Choosing moments to bound the energy of a C₁₄H₁₄ dianion with one hexagon in the extended Hubbard model

The neutral parent is C₁₄H₁₄, with the SMILES [CH2]C(=C)c1cc(C=CC=C)ccc1[CH2]. Its 14 carbons, numbered in that order, have one π orbital each, and the 14 bonds are 1–2–3, 4–5–…–10, 11–12–13–14, 2–4, 4–13 and 6–11. The Hamiltonian is H = −t Σ hᵢⱼ + U Σ nᵢ↑nᵢ↓ + V Σ (nᵢ − 1)(nⱼ − 1), where hᵢⱼ = Σσ (c†ᵢσ cⱼσ + h.c.) hops along a bond. Here t = 1, U = 3 and V = 0.5 on the bonds, so energies are in units of t.

E₀ is the lowest energy of this finite lattice model with 16 π electrons. Which of 12 families of constraints raise a lower bound on it most cheaply?

Bounds are rounded outwards (lower ones down, upper ones up). Unless stated otherwise, gaps and percentages come from the printed numbers.

The Hückel levels are ±2.322, ±1.838, ±1.553, ±1.324, ±0.853, ±0.582 and 0 (twice), so 16 free electrons close a shell below a gap of 0.582, at a total of −16.94. With the interaction, the best determinant found, which breaks spin symmetry with |n↑ − n↓| up to 0.70, gives E₀ ≤ −4.5523, and a matrix-product state of bond dimension 200 gives E₀ ≤ −5.8053. Their difference, 1.2530, serves as the correlation energy.

A ground state makes the matrix ⟨A†B⟩ positive semidefinite for A, B in any list of operators, and has ⟨A†(Σnᵢ − 16)⟩ = 0, so the least ⟨H⟩ under these conditions is a lower bound. The first list has 1, cᵢσ, nᵢ, nᵢ↑nᵢ↓, cᵢ↑cᵢ↓, the spins Sᵢ and their adjoints. Averaging over spin rotations and the symmetry (1↔3) leaves 578 unknown moments, and the bound is −11.3312. No state has the optimal moments found. They make atom 9 empty, single and double with probabilities p₀ = 0.000, p₁ = 0.945 and p₂ = 0.055, for which Cauchy–Schwarz limits √(⟨h₈₉⟩² + ⟨h₉,₁₀⟩²) to √(8p₁)(√p₀ + √p₂) = 0.64, yet they have √(1.020² + 1.685²) = 1.97.

At atom 2 the equations of motion are
  [c₂↑, H] = −c₁↑ − c₃↑ − c₄↑ + 3n₂↓c₂↑ + φc₂↑,
  [n₂↓c₂↑, H] = 3n₂↓c₂↑ + φn₂↓c₂↑ − (n₂↓c₁↑ − S⁻₂c₁↓ + c†₁↓c₂↑c₂↓) − (n₂↓c₃↑ − S⁻₂c₃↓ + c†₃↓c₂↑c₂↓) − (n₂↓c₄↑ − S⁻₂c₄↓ + c†₄↓c₂↑c₂↓),
where φ = 0.5(n₁ − 1) + 0.5(n₃ − 1) + 0.5(n₄ − 1) is the potential of the other atoms.
They suggest some of these 12 candidates, each taken together with adjoints, spin-rotated images and i ↔ j:
- Hubbard operators: nᵢ↓cᵢ↑ on the 14 atoms
- hops: Σσ c†ᵢσ cⱼσ on the 14 bonds
- spin-flip hops: c†ᵢ↑cⱼ↓ on the 14 bonds
- spin-dressed electrons: Sᶻᵢcⱼ↑ + S⁻ᵢcⱼ↓ on the 14 bonds
- charge-dressed electrons: nᵢcⱼ↑ on the 14 bonds
- pair-dressed holes: c†ⱼ↓cᵢ↑cᵢ↓ on the 14 bonds
- spin-3/2 operators: S⁺ᵢcⱼ↓ on the 14 bonds
- assisted hops: Σσ (nᵢ,−σ − ½)c†ᵢσ cⱼσ on the 14 bonds
- distant spin dressings: Sᶻᵢcₖ↑ + S⁻ᵢcₖ↓ on the 18 pairs i, k two bonds apart
- distant charge dressings: nᵢcₖ↑ on the 18 pairs i, k two bonds apart
- two-site density matrices: ρ ⪰ 0 on the 14 bonds
- three-site density matrices: ρ ⪰ 0 on the 18 connected triples

Each round tries every candidate left. The table gives the share of the remaining gap that it closes, and in brackets the moments that it adds. Of those that close at least 2% and a third of the round's largest share, the best per added moment is kept. A row ends when its family is kept, and too large means over 3500 moments. We stop after six rounds. Figures for sets whose bounds aren't printed use unrounded values.

candidate | round 1 | round 2 | round 3 | round 4 | round 5 | round 6
Hubbard operators | 58% (236) | 57% (197)
hops | 31% (472) | 21% (446) | 9% (446) | <0.1% (413) | 3% (346)
spin-flip hops | 2% (328) | 11% (302) | 1% (302) | 2% (302) | 0.4% (235) | 1% (235)
spin-dressed electrons | 0% (626) | 32% (587) | 23% (875) | 44% (1387) | too large | too large
charge-dressed electrons | 34% (626) | 16% (587) | 38% (875)
pair-dressed holes | 37% (597) | 20% (571) | 4% (859) | 18% (1387) | too large | too large
spin-3/2 operators | 0% (391) | 2% (365) | 0% (365) | 0% (348) | 1% (248) | 2% (248)
assisted hops | 34% (1295) | 18% (1256) | 7% (1239) | <0.1% (1173) | too large | too large
distant spin dressings | 0% (902) | 4% (902) | 12% (1185) | too large | too large | too large
distant charge dressings | 3% (885) | 1% (885) | 17% (1168) | 11% (1753) | too large | too large
two-site density matrices | 36% (39)
three-site density matrices | 66% (1219) | 47% (1180) | 37% (1130) | 36% (947)

round | added | moments | largest block | seconds for the kept set | E₀ ≥ | gap/correlation energy
1 | two-site density matrices | 617 | 26 | 0.2 | −9.3495 | 283%
2 | Hubbard operators | 814 | 26 | 0.3 | −7.3190 | 121%
3 | charge-dressed electrons | 1689 | 52 | 1.5 | −6.7369 | 74%
4 | three-site density matrices | 2636 | 52 | 5.2 | −6.4044 | 48%
5 | hops | 2982 | 52 | 7.0 | −6.3869 | 46%
6 | spin-3/2 operators | 3230 | 52 | 8.3 | −6.3751 | 45%

The spin-dressed electrons work together with the two-site density matrices: they raise the bound by under 0.001 in round 1, but by 1.132 in round 2. Once the Hubbard operators are in, the gain from hops falls from 0.744 to 0.142. Leaving one family out of the final set multiplies its gap by 1.00 (two-site density matrices), 1.90 (Hubbard operators), 1.36 (charge-dressed electrons), 1.62 (three-site density matrices), 1.05 (hops) and 1.02 (spin-3/2 operators).

Here are some uncertified moments of the optima found, beside the symmetry-averaged trial state's. Spin correlations are left out where the energy needn't fix them yet.

moment | round 1 | round 2 | round 6 | trial state
⟨n₁⟩ | 1.434 | 1.246 | 1.240 | 1.397
⟨n₂⟩ | 1.123 | 1.100 | 1.124 | 1.138
⟨n₄⟩ | 1.038 | 1.057 | 1.112 | 1.086
⟨n₅⟩ | 1.046 | 1.129 | 1.129 | 1.094
⟨n₆⟩ | 1.052 | 1.085 | 1.122 | 1.141
⟨n₁↑n₁↓⟩ | 0.444 | 0.278 | 0.269 | 0.416
⟨n₂↑n₂↓⟩ | 0.217 | 0.257 | 0.262 | 0.280
⟨n₄↑n₄↓⟩ | 0.094 | 0.207 | 0.224 | 0.226
⟨n₅↑n₅↓⟩ | 0.095 | 0.226 | 0.209 | 0.219
⟨n₆↑n₆↓⟩ | 0.082 | 0.239 | 0.244 | 0.269
⟨h₁₂⟩ | 1.204 | 1.214 | 1.135 | 1.197
⟨h₂₄⟩ | 0.969 | 0.818 | 0.846 | 0.710
⟨h₄₅⟩ | 1.250 | 1.259 | 1.153 | 1.324
⟨h₄,₁₃⟩ | 0.989 | 0.901 | 0.889 | 0.809
⟨h₅₆⟩ | 1.103 | 1.030 | 1.004 | 0.971
⟨S₁·S₂⟩ | – | – | −0.221 | −0.182
⟨S₂·S₄⟩ | – | – | −0.080 | −0.069
⟨S₄·S₅⟩ | – | – | −0.261 | −0.291
⟨S₄·S₁₃⟩ | – | – | −0.130 | −0.096

The mean occupations per one-electron orbital, each rounded on its own, are:

level | round 1 | round 2 | round 6 | trial state
−2.322 | 1.988 | 1.983 | 1.969 | 1.958
−1.838 | 1.979 | 1.974 | 1.956 | 1.950
−1.553 | 1.968 | 1.978 | 1.948 | 1.941
−1.324 | 1.993 | 1.976 | 1.956 | 1.925
−0.853 | 1.994 | 1.926 | 1.901 | 1.905
−0.582 | 1.968 | 1.946 | 1.908 | 1.863
0.000 | 1.961 | 1.573 | 1.541 | 1.830
0.582 | 0.071 | 0.694 | 0.592 | 0.254
0.853 | 0.032 | 0.187 | 0.348 | 0.175
1.324 | 0.058 | 0.089 | 0.141 | 0.124
1.553 | 0.013 | 0.051 | 0.100 | 0.105
1.838 | 0.011 | 0.034 | 0.065 | 0.081
2.322 | 0.004 | 0.015 | 0.033 | 0.059

With the multipliers checked in interval arithmetic, the families kept give −6.3751 ≤ E₀ ≤ −5.8053. For other values of V, here is the bracket with the first list and Hubbard operators, and the share of it that one more family closes. Families that would need 1800 moments or more in the original model are left out.

V | 0 | 0.375 | 0.75 | 1.5 | 3
E₀ ≤ | −5.074 | −5.603 | −6.253 | −8.261 | −21.978
E₀ ≥ | −6.351 | −7.631 | −9.130 | −13.243 | −26.342
hops | 0% | 18% | 27% | 34% | 66%
spin-flip hops | 0% | 0% | 0% | 0% | 0.1%
spin-dressed electrons | 55% | 28% | 14% | 5% | 6%
charge-dressed electrons | 20% | 51% | 66% | 75% | 91%
pair-dressed holes | 8% | 4% | 3% | 2% | 4%
spin-3/2 operators | 0% | 0% | 0% | 0% | 0%
two-site density matrices | 12% | 34% | 32% | 20% | 21%